Two bosons and an impurity in a one-dimensional trap

Two identical bosons A of mass 1 and an atom B of mass 4 move on a continuous line, each in a harmonic trap with ħ = ω = 1. Pairs repel by gδ(x − x′), with g(AA) = 3 and g(AB) = 0.5. E is the lowest level of odd parity of the internal motion, without the centre of mass's ½.

Bounds are rounded outwards (lower ones down, upper ones up). Gaps come from the printed numbers.

In mass-scaled coordinates this is a plane oscillator, where a pair of reduced mass μ makes a δ line of strength γ = g√μ: 3√(1/2) = 2.1213 for AA and 0.5√(4/5) = 0.44721 for AB. Each ordering fills a wedge of angle φ, with cos²φ = (1/2) × (4/5)/1² = 2/5 (50.768°) for AAB and cos²φ = (4/5) × (4/5)/4² = 1/25 (78.463°) for ABA. Free levels are 2, 4, 4, 6, 6, 6, 8, 8, …, and hard cores on all three pairs give 1 + 180°/50.768° in AAB, so 2 ≤ E ≤ 4.546.

In the free state with (1, 0) quanta along and across AA, √π V = 2.1213 + 2 × 0.44721 × 2/5 ≈ 2.479, so first order estimates 2 + 2.479/√π = 3.399.

Weinstein weakens each line by letting it act on only n Hermite modes. With G their free resolvent, each negative eigenvalue of 1/γ + G(ε) is a level lifted above ε. Take ε = 2.83 and the mode x exp(−x²/2), which leaves 1.33 for the motion across. On one line G = Γ(−0.415)/2Γ(0.085) = −0.1631. Between lines whose directions differ by θ, √π G = Σⱼ C(2j, j) 4⁻ʲ cos²ʲ⁻¹θ (cos²θ − 2j sin²θ)/(2j + 2 − ε):
AA and AB, θ = 50.768°: √(2/5) × [−1/0.83 − (2/5)/1.17 − (3/10)/3.17 − (4/25)/5.17 − (77/1000)/7.17 + …], so the whole series gives G = −0.6027
AB and the other AB, θ = 180° − 78.463°: −√(1/25) × [−1/0.83 − (47/50)/1.17 − (57/1000)/3.17 − 0.00286/5.17 − 0.000134/7.17 + …], so G = 0.2287.
On AA and the normalized sum of the AB modes (whose coupling to AA gains √2), 1/γ + G = [[0.4714 − 0.1631, −0.8523], [−0.8523, 2.2361 − 0.1631 + 0.2287]], with eigenvalues −0.0064 and 2.62. Of one free level under 2.83, none can stay, so E ≥ 2.83. At 2.88, [[0.360, −0.826], [−0.826, 2.349]] lifts zero of one, too few.

Rayleigh–Ritz with polynomials in each wedge's polar coordinates gives upper bounds. Gaps are relative to the shift from 2, about 0.852.
n | trial functions | lower | upper | gap | time
1 | 4 | 2.83 | 3.01 | 21% | 70 ms
2 | 12 | 2.8509 | 2.8532 | 0.27% | 80 ms
4 | 40 | 2.85229 | 2.85249 | 0.023% | 90 ms
8 | 84 | 2.852453 | 2.852480 | 0.0032% | 0.12 s
16 | 180 | 2.8524750 | 2.8524791 | 0.00048% | 0.21 s
32 | 288 | 2.85247837 | 2.85247904 | 7.9×10⁻⁵% | 0.51 s
So 2.85247837 ≤ E ≤ 2.85247904. Eight modes give 2.166 without AA (whose trial ⟨V⟩ is 0.317) and 2.599 without AB (whose trial ⟨V⟩ is 0.212).

The same methods enclose the other low levels of this symmetry.
level | free | bounds (lower at n = 8) | all cores hard
second | 4 | [4.630963, 4.630969] | 1 + 360°/78.463° ≈ 5.588 in ABA
third | 4 | [4.775143, 4.775225] | 3 + 180°/50.768° ≈ 6.546 in AAB
fourth | 6 | [6.473419, 6.473420] | 3 + 360°/78.463° ≈ 7.588 in ABA
fifth | 6 | [6.631884, 6.631925] | 1 + 360°/50.768° ≈ 8.091 in AAB
sixth | 6 | [6.72711, 6.72727] | 5 + 180°/50.768° ≈ 8.546 in AAB

Scaling all couplings:
g(AA), g(AB) | lower at n = 16 | upper
0.3, 0.05 | 2.1315182 | 2.1315183
1.5, 0.25 | 2.5288024 | 2.5288036
6, 1 | 3.2514729 | 3.2514819
30, 5 | 4.1469138 | 4.1469209